Pairing of 10 active spin-½ fermions in an evenly spaced ladder of 10-fold levels: quasi-spin bounds

The model keeps three levels at ε = 0, 1, 2 (in model units), with room for 5, 5, 5 time-reversed pairs. Of the 10 spin-½ fermions, two in level 1 stay unpaired (seniority 2), and their fixed energy 0 is left out. With p_j pairs in level j, and S₊ = Σ S_j₊ creating a pair in any state,
H = 2 p₂ + 4 p₃ − G S₊S₋, G = 0.08.
Bound the lowest energy E in this sector.

Bounds are rounded outwards (lower ones down, upper ones up), and the terms that go into them to the safe side. Gaps come from the printed numbers, unless stated otherwise.

Blocking leaves Ω = 3, 5, 5 places for 4 pairs. The levels are quasi-spins 3/2, 5/2, 5/2, with S_j₊S_j₋ = p_j(Ω_j − p_j + 1). The Fermi sea p = (3, 1, 0) gives E ≤ 2 − 0.08·(3·1 + 1·5) = 1.36. The total quasi-spin is ≤ 13/2, so its Casimir gives S₊S₋ ≤ 4·10 = 40 and E ≥ 2 − 0.08·40 = −1.2. The state φ that attains 40 fills each level to 4/13, and has energy (4/13)·30 − 3.2 ≤ 6.0308.

Schur complement. The state φ draws 4 of 13 places without replacement, so its energy variance is (4·9/12)·[100/13 − (30/13)²] ≤ 7.1006. Orthogonal to φ the quasi-spin is ≤ 11/2, so S₊S₋ ≤ 3·9 and H ≥ 2 − 0.08·27 = −0.16. With φ's energy rounded down, the lower root of (6.03076 − E)(−0.16 − E) = 7.1006 gives E ≥ −1.1490.

Cauchy–Schwarz. With weights w = 0.38, 0.48, 0.14 of sum 1, S₊S₋ ≤ Σ S_j₊S_j₋/w_j, so H ≥ Σ f_j(p_j) with convex f_j:
f₁ = −(0.08/0.38) p(4 − p), increments −0.6316, −0.2105, 0.2105
f₂ = 2 p − (0.08/0.48) p(6 − p), increments 1.1667, 1.5000, 1.8333, 2.1667, 2.5000
f₃ = 4 p − (0.08/0.14) p(6 − p), increments 1.1429, 2.2857, 3.4286, 4.5714, 5.7143
The 4 smallest increments end at 1.1429 (next: 1.1667) and give p = (3, 0, 1), so E ≥ −0.63158 + 0 + 1.14285 ≥ 0.5112.

Barta. No off-diagonal element of H is positive, so E is at least the least local energy Hψ/ψ of any ψ > 0. With the amplitude Π x_j^p_j on each placement of the 4 pairs, Hψ/ψ = Σ 2ε_j p_j − G[4 + (Σ p_j/x_j)(Σ (Ω_j − p_j) x_j)]. For x = 1, 0.17, 0.0851, the five lowest of the 14 fillings p and the highest are
(0, 0, 4): 16 − 0.08·(4 + 47.00353·3.9351) ≥ 0.8829
(3, 1, 0): 2 − 0.08·(4 + 8.88236·1.1055) ≥ 0.8944
(0, 4, 0): 8 − 0.08·(4 + (400/17)·3.5955) ≥ 0.9120
(0, 1, 3): 14 − 0.08·(4 + 41.135·3.8502) ≥ 1.0097
(0, 3, 1): 10 − 0.08·(4 + 29.39795·3.6804) ≥ 1.0243
(2, 0, 2): 8 − 0.08·(4 + 25.50177·2.1053) ≥ 3.3848
So E ≥ 0.8829.

Pair vibrations (RPA). Close the lowest level, with three pairs and energy 0. Let b = S_j₋/√Ω_j above and S_j₊/√Ω_j below. Then b†b is at most the number of excitations and [b, b†] ≤ 1, so Bogoliubov's sum of squares for true bosons, if stable, still bounds H from below. The modes solve
3/z + 5/(2 − z) + 5/(4 − z) = 1/0.08.
At z = 1.40758 the left side is at most 2.13132 + 8.43996 + 1.92870 < 1/0.08, so this chemical potential is stable, and the root below that is ≤ 0.37272. Its shift from the closed level gives the zero-point energy, and the extra pair counts at the chemical potential, so E ≥ 0 + 1.40758 − (0.37272 − 0) ≥ 1.0348.

The projected BCS state (S₁₊ + 0.12 S₂₊ + 0.027 S₃₊)⁴|blocked⟩/4! has a squared norm of about 0.0828, the t⁴ coefficient of (1 + t)³ (1 + 0.0144 t)⁵ (1 + 0.000729 t)⁵. It has ⟨p⟩ ≈ 2.91, 1.03, 0.0542 and, from unrounded values, Σ 2ε_j⟨p_j⟩ ≤ 2.283664 and ⟨S₊S₋⟩ ≥ 14.254774, so E ≤ 2.283664 − 0.08·14.254774 ≤ 1.14329. Barta's least and greatest local energies Hψ/ψ for a converged ψ > 0 (14 components, 10 ms) give 1.13215 ≤ E ≤ 1.13216, with ⟨p⟩ ≈ 2.92, 1.03, 0.0577. That upper bound is a gain of 0.22784 on the sea, of which this projected state misses 4.9%.

The column G = 0.08 gives the gap from each lower bound above to 1.13216, as a share of that gain. The other two use their own gains, and retuned, unrounded bounds.
method | G = 0.02 | G = 0.08 | G = 0.32 | time
Casimir | 5254% | 1024% | 116% | <1 ms
Schur | 10624% | 1001% | 61% | <1 ms
Cauchy–Schwarz | 1322% | 273% | 45% | 40 ms
Barta | 311% | 109% | 8.9% | 30 ms
bosons | 14% | 43% | 64% | 20 ms